# Squares that vanish on the high-spin state: the three half-filled orbitals of BeSi⁺ at 1.84 Å, taken as a quartet

BeSi⁺, with its nuclei 1.84 Å apart along z. We keep 3 electrons in 3 localized ROHF/cc-pVDZ orbitals of the quartet, and freeze the other 14. Half filled in the mean field: 1 = sp(Si), 2 = πx(Be–Si), 3 = πy(Be–Si).

H = Σ h_pq E_pq + ½ Σ (pq|rs) (E_pq E_rs − δ_qr E_ps), where E_pq = a†_p↑ a_q↑ + a†_p↓ a_q↓. It is defined by these rounded integrals, in millihartree, with h_pq = h_qp and (pq|rs) = (qp|rs) = (rs|pq). Any others are zero.
h11 = −1216, h22 = −1130, h33 = −1130
(11|11) = 393, (11|22) = 313, (11|33) = 313, (22|22) = 344, (22|33) = 311, (33|33) = 344
(12|12) = 25, (13|13) = 25, (23|23) = 16

Proved bounds are rounded outwards. Means, estimates and other approximate numbers below are rounded one at a time, so a list of them can miss its exact total in the last digit, and one that shows as zero may just be small.

The determinant |↑↑↑⟩, with every spin up, is the only one with its spin, so it is an exact eigenstate. Its energy is E₀ = −1216 − 1130 − 1130 + 313 + 313 + 311 − 25 − 25 − 16 = −2605. Is it the lowest state of 3 electrons, and by how much? The aim is to decide that by writing H − E₀ as a sum of squares |A|² = A†A with nothing left over.

Diagonalizing in floating point finds no lower state, so try to prove that there is none.

## Which squares can appear

The squares must add up to zero in this state, so each A must annihilate it. Write E12 for E_pq with p = 1 and q = 2, n1 = E11 and T12 = E12 + E21. The state has no singlet pair to remove and no room to add one, so P_pp = a_p↓ a_p↑ and P_pq = a_q↓ a_p↑ + a_p↓ a_q↑ annihilate it, and so do their adjoints. No electron can move either, so E_pq − δ_pq annihilates it too. Operators that remove a triplet pair don't, so the repulsion of triplet pairs has to be disposed of in some other way. Between the pairs pq and rs it is (pr|qs) − (ps|qr), with the lower triangle
12: 288
13: 0, 288
23: 0, 0, 295

## Cancelling the triplet repulsion

Each electron has two partners, so for any symmetric matrix λ we may subtract λ(1) + λ(2) from the repulsion of every pair if we add 2 λ to h. With three orbitals, λ has just as many elements as the triplet matrix, and cancels it exactly. The diagonal needs λ_pp + λ_qq = (pp|qq) − (pq|pq), and the rest λ_pq = (pq|rr) − (pr|rq), where r is the third orbital:
λ11 = 140.5, λ22 = 147.5, λ33 = 147.5

What remains is H − E₀ = Σ M_xy P_x†P_y + f. Between the pairs pq and rs, M is half of (pr|qs) + (ps|qr) for the shifted repulsion:
P11: 112
P22: 25, 49
P33: 25, 16, 49
P12: 0, 0, 0, 25
P13: 0, 0, 0, 0, 25
P23: 0, 0, 0, 0, 0, 16
The one-electron part f vanishes in the high-spin state. With its highest level taken as zero, it is
f = 100 − 100 n1

## Paying for the one-electron part

Let N_s = Σ |P_pp|² + ½ Σ_{p<q} |P_pq|² count the singlet pairs. It equals (3.75 − S(S + 1))/2 for total spin S, and so does the same sum for the adjoints. Call the margin of a matrix the largest γ for which its quadratic form is still a sum of squares after subtracting γ N_s. It is the lowest eigenvalue between normalized pairs, which we round down and check exactly. M has the margin 32, but f favours pairing the electrons in its lowest eigenvectors, and has to be paid for first.

The squares of the adjoints supply one-electron terms. For different p, q and r,
P_pp P_pp† − P_pp† P_pp = 1 − n_p
P_pq P_pq† − P_pq† P_pq = 2 − n_p − n_q
P_pq P_pp† − P_pp† P_pq = −E_pq
P_rq P_rp† − P_rp† P_rq = −E_pq
So look for a symmetric Q with Σ Q_xy (P_y P_x† − P_x† P_y) = f, up to a multiple of the fixed number of electrons. Then what remains is Σ Q_xy P_y P_x† + Σ (M − Q)_xy P_x†P_y. The simplest solution pays for each level with its own P_pp, and for each hop with the P_pp of the lower of its two orbitals:
Q(P11, P11) = 100
Q has the margin 0 and M − Q has −5.7, so H − E₀ ≥ −5.7 N_s.

There are more unknowns than equations, so the other pairs can share the load. A numerical search for the largest total margin reaches about 20.8 (computed, not proved), and its rounded Q is
Q(P11, P11) = 90, Q(P22, P22) = 5, Q(P33, P33) = 5, Q(P12, P12) = 15, Q(P13, P13) = 15, Q(P11, P22) = 21, Q(P11, P33) = 21, Q(P22, P33) = 5
Q has the margin 0 and M − Q has 20, so H − E₀ ≥ 20 N_s.

## Result

So it is proved that the multiplet with S = 3/2 is the only ground state of this Hamiltonian, as Hund's first rule would suggest, with the energy −2605 exactly, and that every other spin lies above it by at least the amount in the table. Only these orbitals take part, and they were optimized for one spin, so this doesn't settle the molecule's own spin.
The last column comes from diagonalizing in floating point, and isn't part of the proof.

| S | N_s | lower bound on its energy minus E₀ | computed |
| --- | --- | --- | --- |
| 1/2 | 1.5 | 30 | 32.3 |

# The same method for the three half-filled orbitals of BeSi⁺ at 2.95 Å, taken as a quartet

BeSi⁺, with its nuclei 2.95 Å apart along z. We keep 3 electrons in 3 localized ROHF/cc-pVDZ orbitals of the quartet, and freeze the other 14. Half filled in the mean field: 1 = s(Be), 2 = px(Si), 3 = py(Si).

H = Σ h_pq E_pq + ½ Σ (pq|rs) (E_pq E_rs − δ_qr E_ps), where E_pq = a†_p↑ a_q↑ + a†_p↓ a_q↓. It is defined by these rounded integrals, in millihartree, with h_pq = h_qp and (pq|rs) = (qp|rs) = (rs|pq). Any others are zero.
h11 = −1012, h22 = −950, h33 = −950
(11|11) = 359, (11|22) = 198, (11|33) = 198, (22|22) = 340, (22|33) = 304, (33|33) = 340
(12|12) = 9, (13|13) = 9, (23|23) = 18

The determinant |↑↑↑⟩, with every spin up, is the only one with its spin, so it is an exact eigenstate. Its energy is E₀ = −1012 − 950 − 950 + 198 + 198 + 304 − 9 − 9 − 18 = −2248. Is it the lowest state of 3 electrons, and by how much? The aim is to decide that by writing H − E₀ as a sum of squares |A|² = A†A with nothing left over.

Diagonalizing in floating point finds no lower state, so try to prove that there is none.

## Which squares can appear

The state has no singlet pair to remove and no room to add one, so P_pp = a_p↓ a_p↑ and P_pq = a_q↓ a_p↑ + a_p↓ a_q↑ annihilate it, and so do their adjoints. Operators that remove a triplet pair don't, so the repulsion of triplet pairs has to be disposed of in some other way. Between the pairs pq and rs it is (pr|qs) − (ps|qr), with the lower triangle
12: 189
13: 0, 189
23: 0, 0, 286

## Cancelling the triplet repulsion

Each electron has two partners, so for any symmetric matrix λ we may subtract λ(1) + λ(2) from the repulsion of every pair if we add 2 λ to h. The diagonal needs λ_pp + λ_qq = (pp|qq) − (pq|pq), and the rest λ_pq = (pq|rr) − (pr|rq), where r is the third orbital:
λ11 = 46, λ22 = 143, λ33 = 143

What remains is H − E₀ = Σ M_xy P_x†P_y + f. Between the pairs pq and rs, M is half of (pr|qs) + (ps|qr) for the shifted repulsion:
P11: 267
P22: 9, 54
P33: 9, 18, 54
P12: 0, 0, 0, 9
P13: 0, 0, 0, 0, 9
P23: 0, 0, 0, 0, 0, 18
The one-electron part f vanishes in the high-spin state. With its highest level taken as zero, it is
f = 256 − 256 n1

## Paying for the one-electron part

Let N_s = Σ |P_pp|² + ½ Σ_{p<q} |P_pq|² count the singlet pairs. It equals (3.75 − S(S + 1))/2 for total spin S, and so does the same sum for the adjoints. M has the margin 18, but f favours pairing the electrons in its lowest eigenvectors, and has to be paid for first.

The simplest solution pays for each level with its own P_pp, and for each hop with the P_pp of the lower of its two orbitals:
Q(P11, P11) = 256
Q has the margin 0 and M − Q has 8.4, so H − E₀ ≥ 8.4 N_s.

A numerical search for the largest total margin reaches about 13.1 (computed, not proved), and its rounded Q is
Q(P11, P11) = 254, Q(P12, P12) = 2, Q(P13, P13) = 2, Q(P11, P22) = 8, Q(P11, P33) = 8
Q has the margin −0.6 and M − Q has 12.9, so H − E₀ ≥ 12.3 N_s.

## Result

So it is proved that the multiplet with S = 3/2 is the only ground state of this Hamiltonian, as Hund's first rule would suggest, with the energy −2248 exactly, and that every other spin lies above it by at least the amount in the table. Only these orbitals take part, and they were optimized for one spin, so this doesn't settle the molecule's own spin.
The last column comes from diagonalizing in floating point, and isn't part of the proof.

| S | N_s | lower bound on its energy minus E₀ | computed |
| --- | --- | --- | --- |
| 1/2 | 1.5 | 18.45 | 19.7 |

# The same method for the three half-filled orbitals of BeSi⁺ at 4.25 Å, taken as a quartet

BeSi⁺, with its nuclei 4.25 Å apart along z. We keep 3 electrons in 3 localized ROHF/cc-pVDZ orbitals of the quartet, and freeze the other 14. Half filled in the mean field: 1 = s(Be), 2 = px(Si), 3 = py(Si).

H = Σ h_pq E_pq + ½ Σ (pq|rs) (E_pq E_rs − δ_qr E_ps), where E_pq = a†_p↑ a_q↑ + a†_p↓ a_q↓. It is defined by these rounded integrals, in millihartree, with h_pq = h_qp and (pq|rs) = (qp|rs) = (rs|pq). Any others are zero.
h11 = −910, h22 = −838, h33 = −838
(11|11) = 390, (11|22) = 124, (11|33) = 124, (22|22) = 356, (22|33) = 316, (33|33) = 356
(12|12) = 1, (13|13) = 1, (23|23) = 20

The determinant |↑↑↑⟩, with every spin up, is the only one with its spin, so it is an exact eigenstate. Its energy is E₀ = −910 − 838 − 838 + 124 + 124 + 316 − 1 − 1 − 20 = −2044. Is it the lowest state of 3 electrons, and by how much? The aim is to decide that by writing H − E₀ as a sum of squares |A|² = A†A with nothing left over.

Diagonalizing in floating point finds no lower state, so try to prove that there is none.

## Which squares can appear

The state has no singlet pair to remove and no room to add one, so P_pp = a_p↓ a_p↑ and P_pq = a_q↓ a_p↑ + a_p↓ a_q↑ annihilate it, and so do their adjoints. Operators that remove a triplet pair don't, so the repulsion of triplet pairs has to be disposed of in some other way. Between the pairs pq and rs it is (pr|qs) − (ps|qr), with the lower triangle
12: 123
13: 0, 123
23: 0, 0, 296

## Cancelling the triplet repulsion

Each electron has two partners, so for any symmetric matrix λ we may subtract λ(1) + λ(2) from the repulsion of every pair if we add 2 λ to h. The diagonal needs λ_pp + λ_qq = (pp|qq) − (pq|pq), and the rest λ_pq = (pq|rr) − (pr|rq), where r is the third orbital:
λ11 = −25, λ22 = 148, λ33 = 148

What remains is H − E₀ = Σ M_xy P_x†P_y + f. Between the pairs pq and rs, M is half of (pr|qs) + (ps|qr) for the shifted repulsion:
P11: 440
P22: 1, 60
P33: 1, 20, 60
P12: 0, 0, 0, 1
P13: 0, 0, 0, 0, 1
P23: 0, 0, 0, 0, 0, 20
The one-electron part f vanishes in the high-spin state. With its highest level taken as zero, it is
f = 418 − 418 n1

## Paying for the one-electron part

Let N_s = Σ |P_pp|² + ½ Σ_{p<q} |P_pq|² count the singlet pairs. It equals (3.75 − S(S + 1))/2 for total spin S, and so does the same sum for the adjoints. M has the margin 2, but f favours pairing the electrons in its lowest eigenvectors, and has to be paid for first.

The simplest solution pays for each level with its own P_pp, and for each hop with the P_pp of the lower of its two orbitals:
Q(P11, P11) = 418
Q has the margin 0 and M − Q has 2, so H − E₀ ≥ 2 N_s.

A numerical search for the largest total margin reaches about 2.0 (computed, not proved), and its rounded Q gains nothing over the simplest solution, so we keep the simplest one.

## Result

So it is proved that the multiplet with S = 3/2 is the only ground state of this Hamiltonian, as Hund's first rule would suggest, with the energy −2044 exactly, and that every other spin lies above it by at least the amount in the table. Only these orbitals take part, and they were optimized for one spin, so this doesn't settle the molecule's own spin.
The last column comes from diagonalizing in floating point, and isn't part of the proof.

| S | N_s | lower bound on its energy minus E₀ | computed |
| --- | --- | --- | --- |
| 1/2 | 1.5 | 3 | 3.0 |

# The same method for the three half-filled orbitals of CoF₂ with its Co–F2 and Co–F3 bonds stretched to 2.45 Å, taken as a quartet

CoF₂, bent to 120°, with its Co–F2 and Co–F3 bonds stretched from 1.75 to 2.45 Å. It lies in the yz plane. We keep 3 electrons in 3 localized ROHF/def2-SVP orbitals of the quartet, and freeze the other 42. Half filled in the mean field: 1 = d(Co), 2 = dxy(Co), 3 = dyz(Co).

H = Σ h_pq E_pq + ½ Σ (pq|rs) (E_pq E_rs − δ_qr E_ps), where E_pq = a†_p↑ a_q↑ + a†_p↓ a_q↓. It is defined by these rounded integrals, in millihartree, with h_pq = h_qp and (pq|rs) = (qp|rs) = (rs|pq). Any others are zero.
h11 = −2651, h22 = −2644, h33 = −2636
(11|11) = 995, (11|22) = 917, (11|33) = 917, (22|22) = 998, (22|33) = 917, (33|33) = 991
(12|12) = 39, (13|13) = 38, (23|23) = 39

The determinant |↑↑↑⟩, with every spin up, is the only one with its spin, so it is an exact eigenstate. Its energy is E₀ = −2651 − 2644 − 2636 + 917 + 917 + 917 − 39 − 38 − 39 = −5296. Is it the lowest state of 3 electrons, and by how much? The aim is to decide that by writing H − E₀ as a sum of squares |A|² = A†A with nothing left over.

Diagonalizing in floating point finds no lower state, so try to prove that there is none.

## Which squares can appear

The state has no singlet pair to remove and no room to add one, so P_pp = a_p↓ a_p↑ and P_pq = a_q↓ a_p↑ + a_p↓ a_q↑ annihilate it, and so do their adjoints. Operators that remove a triplet pair don't, so the repulsion of triplet pairs has to be disposed of in some other way. Between the pairs pq and rs it is (pr|qs) − (ps|qr), with the lower triangle
12: 878
13: 0, 879
23: 0, 0, 878

## Cancelling the triplet repulsion

Each electron has two partners, so for any symmetric matrix λ we may subtract λ(1) + λ(2) from the repulsion of every pair if we add 2 λ to h. The diagonal needs λ_pp + λ_qq = (pp|qq) − (pq|pq), and the rest λ_pq = (pq|rr) − (pr|rq), where r is the third orbital:
λ11 = 439.5, λ22 = 438.5, λ33 = 439.5

What remains is H − E₀ = Σ M_xy P_x†P_y + f. Between the pairs pq and rs, M is half of (pr|qs) + (ps|qr) for the shifted repulsion:
P11: 116
P22: 39, 121
P33: 38, 39, 112
P12: 0, 0, 0, 39
P13: 0, 0, 0, 0, 38
P23: 0, 0, 0, 0, 0, 39
The one-electron part f vanishes in the high-spin state. With its highest level taken as zero, it is
f = 25 − 15 n1 − 10 n2

## Paying for the one-electron part

Let N_s = Σ |P_pp|² + ½ Σ_{p<q} |P_pq|² count the singlet pairs. It equals (3.75 − S(S + 1))/2 for total spin S, and so does the same sum for the adjoints. M has the margin 75.5, but f favours pairing the electrons in its lowest eigenvectors, and has to be paid for first.

The simplest solution pays for each level with its own P_pp, and for each hop with the P_pp of the lower of its two orbitals:
Q(P11, P11) = 15, Q(P22, P22) = 10
Q has the margin 0 and M − Q has 65.8, so H − E₀ ≥ 65.8 N_s.

A numerical search for the largest total margin reaches about 74.4 (computed, not proved), and its rounded Q is
Q(P11, P11) = 28, Q(P22, P22) = 23, Q(P33, P33) = 15, Q(P12, P12) = 2, Q(P11, P22) = 21, Q(P11, P33) = 21, Q(P22, P33) = 16
Q has the margin −0.6 and M − Q has 74, so H − E₀ ≥ 73.4 N_s.

## Result

So it is proved that the multiplet with S = 3/2 is the only ground state of this Hamiltonian, as Hund's first rule would suggest, with the energy −5296 exactly, and that every other spin lies above it by at least the amount in the table. Only these orbitals take part, and they were optimized for one spin, so this doesn't settle the molecule's own spin.
The last column comes from diagonalizing in floating point, and isn't part of the proof.

| S | N_s | lower bound on its energy minus E₀ | computed |
| --- | --- | --- | --- |
| 1/2 | 1.5 | 110.1 | 112.8 |

# The same method for the three half-filled orbitals of CoF₂ with its Co–F2 and Co–F3 bonds stretched to 4.35 Å, taken as a quartet

CoF₂, bent to 120°, with its Co–F2 and Co–F3 bonds stretched from 1.75 to 4.35 Å. It lies in the yz plane. We keep 3 electrons in 3 localized ROHF/def2-SVP orbitals of the quartet, and freeze the other 42. Half filled in the mean field: 1 = d(Co), 2 = dxy(Co), 3 = dyz(Co).

H = Σ h_pq E_pq + ½ Σ (pq|rs) (E_pq E_rs − δ_qr E_ps), where E_pq = a†_p↑ a_q↑ + a†_p↓ a_q↓. It is defined by these rounded integrals, in millihartree, with h_pq = h_qp and (pq|rs) = (qp|rs) = (rs|pq). Any others are zero.
h11 = −2723, h22 = −2723, h33 = −2723
(11|11) = 996, (11|22) = 919, (11|33) = 919, (22|22) = 997, (22|33) = 919, (33|33) = 997
(12|12) = 39, (13|13) = 39, (23|23) = 39

The determinant |↑↑↑⟩, with every spin up, is the only one with its spin, so it is an exact eigenstate. Its energy is E₀ = −2723 − 2723 − 2723 + 919 + 919 + 919 − 39 − 39 − 39 = −5529. Is it the lowest state of 3 electrons, and by how much? The aim is to decide that by writing H − E₀ as a sum of squares |A|² = A†A with nothing left over.

Diagonalizing in floating point finds no lower state, so try to prove that there is none.

## Which squares can appear

The state has no singlet pair to remove and no room to add one, so P_pp = a_p↓ a_p↑ and P_pq = a_q↓ a_p↑ + a_p↓ a_q↑ annihilate it, and so do their adjoints. Operators that remove a triplet pair don't, so the repulsion of triplet pairs has to be disposed of in some other way. Between the pairs pq and rs it is (pr|qs) − (ps|qr), with the lower triangle
12: 880
13: 0, 880
23: 0, 0, 880

## Cancelling the triplet repulsion

Each electron has two partners, so for any symmetric matrix λ we may subtract λ(1) + λ(2) from the repulsion of every pair if we add 2 λ to h. The diagonal needs λ_pp + λ_qq = (pp|qq) − (pq|pq), and the rest λ_pq = (pq|rr) − (pr|rq), where r is the third orbital:
λ11 = 440, λ22 = 440, λ33 = 440

What remains is H − E₀ = Σ M_xy P_x†P_y + f. Between the pairs pq and rs, M is half of (pr|qs) + (ps|qr) for the shifted repulsion:
P11: 116
P22: 39, 117
P33: 39, 39, 117
P12: 0, 0, 0, 39
P13: 0, 0, 0, 0, 39
P23: 0, 0, 0, 0, 0, 39
The one-electron part f vanishes in the high-spin state. With its highest level taken as zero, it is
f = 0

## The margin

Let N_s = Σ |P_pp|² + ½ Σ_{p<q} |P_pq|² count the singlet pairs. It equals (3.75 − S(S + 1))/2 for total spin S, and so does the same sum for the adjoints. M has the margin 77.3.

## Result

So it is proved that the multiplet with S = 3/2 is the only ground state of this Hamiltonian, as Hund's first rule would suggest, with the energy −5529 exactly, and that every other spin lies above it by at least the amount in the table. Only these orbitals take part, and they were optimized for one spin, so this doesn't settle the molecule's own spin.
The last column comes from diagonalizing in floating point, and isn't part of the proof.

| S | N_s | lower bound on its energy minus E₀ | computed |
| --- | --- | --- | --- |
| 1/2 | 1.5 | 115.95 | 116.5 |